Ising network of seven spins with a mode that stretches two bonds

With Pauli matrices X, Y, Z, and no cut-off on the quanta, whose energy is the unit,
H = h + a†a + gV(a + a†), g = 1,
h = 0.5(X₁ + X₂ + X₃ + X₄ + X₅ + X₆ + X₇) + 0.25(Z₁Z₂ + Z₂Z₃ + Z₂Z₄ + Z₂Z₅ + Z₂Z₆ + Z₂Z₇ + Z₄Z₅),
V = Z₂Z₆ + Z₄Z₅.
Enclose the lowest energy E.

Bounds are rounded outwards (lower ones down, upper ones up). Gaps come from the printed numbers.

h has the lowest level −3.706. With |A|² = A†A, dropping |a + gV|² leaves h − V² ≥ −6.686, where
V² = 2 + 2Z₂Z₄Z₅Z₆.
The bound ignores the commutators
C = [h, V] = −i(Y₂Z₆ + Z₂Y₆ + Y₄Z₅ + Z₄Y₅),
D = [V, C] = −2(X₂ + X₄ + X₅ + X₆),
C†C = 4 + 2(X₂X₆ + X₄X₅) + 2(Y₂Y₄Z₅Z₆ + Y₂Z₄Y₅Z₆ + Z₂Y₄Z₅Y₆ + Z₂Z₄Y₅Y₆).

Eigenstates have ⟨[H, Va]⟩ = ⟨(C − V)a − gV²⟩ = 0. Adding cg times this and its adjoint turns the square into |a + g(1 − c)V − gcC|², and leaves h − g²[(1 + c²)V² − c(1 − c)D + c²C†C]. Its lowest level, a lower bound on E for any c, is at least −6.573 at c = 0.03, −6.520 at 0.05, −6.465 at 0.1, −6.540 at 0.15 and −6.756 at 0.2 (near the best of eleven values tried, 70 ms in all). For c = 0.1 the operator is
h − 1.01V² + 0.09D − 0.01C†C = −2.06 + 0.5(X₁ + X₃ + X₇) + 0.32(X₂ + X₄ + X₅ + X₆) + 0.25(Z₁Z₂ + Z₂Z₃ + Z₂Z₄ + Z₂Z₅ + Z₂Z₆ + Z₂Z₇ + Z₄Z₅) − 0.02(X₂X₆ + X₄X₅) − 0.02(Y₂Y₄Z₅Z₆ + Y₂Z₄Y₅Z₆ + Z₂Y₄Z₅Y₆ + Z₂Z₄Y₅Y₆) − 2.02Z₂Z₄Z₅Z₆.

The adiabatic bound works with the coordinate q = (a + a†)/2 instead. The zero-point energy of an oscillator of frequency κ gives a†a ≥ (1 − κ²)q² − (1 − κ)/2, and what is left can be minimized at each q. The lowest level of h + 2qV is concave in q, so it lies above its chords, and its slope is at most 4 in size. At q = −2.4, −2, …, 2.4 it is at least −11.389, −9.813, −8.249, −6.713, −5.247, −4.031, −3.706, −4.535, −5.851, −7.317, −8.841, −10.393, −11.96. With κ = 0.05 the worst piece is −2.633 − 3.88q + 0.9975q² − 0.475, at q ≈ 1.945, so E ≥ −6.882. A finer and wider grid gives −6.880 at κ = 0.05, and a coherent state at q = 1.9 gives E ≤ −6.392.

Ritz gives −4.471 with 1 quantum, −5.100 with 2, −5.873 with 4, −6.358 with 8 and −6.4078841 with 16. From below, E ≥ x if every 128×128 pivot Fₙ = h + n − x − (n + 1)g²VFₙ₊₁⁻¹V is positive, where a completed square shows Fₙ ≥ n/2 for large n. With that and Ritz at 33 quanta, E is in [−6.4078913, −6.4078912] (0.4 s). Relative to the shift from h's level (≈ 2.70) the gaps are 10% (square), 2.1% (commutator) and 17% (adiabatic).

uncertified means | h | V² | D | C†C
lowest level at c = 0 | −3.12 | 3.56 | 4.36 | 4.13
at c = 0.1 | −2.74 | 3.84 | 2.38 | 6.35
Ritz state, with ⟨a†a⟩ ≈ 3.8 | −2.62 | 3.88 | 1.86 | 7.52

As g varies, with the lower bounds on the left:
g | square | commutator (c) | adiabatic (κ) | E | coherent state
0.25 | −3.840 | −3.790 (0.2) | −3.888 (0.75) | [−3.763, −3.762] | −3.721
0.5 | −4.296 | −4.109 (0.2) | −4.300 (0.35) | [−4.010, −4.009] | −3.902
0.75 | −5.205 | −4.934 (0.15) | −5.267 (0.15) | [−4.835, −4.834] | −4.797
1 | −6.686 | −6.465 (0.1) | −6.880 (0.05) | [−6.408, −6.407] | −6.392
1.5 | −11.409 | −11.306 (0.05) | −11.775 (0.05) | [−11.281, −11.280] | −11.277
2 | −18.304 | −18.251 (0.02) | −18.735 (0) | [−18.236, −18.235] | −18.234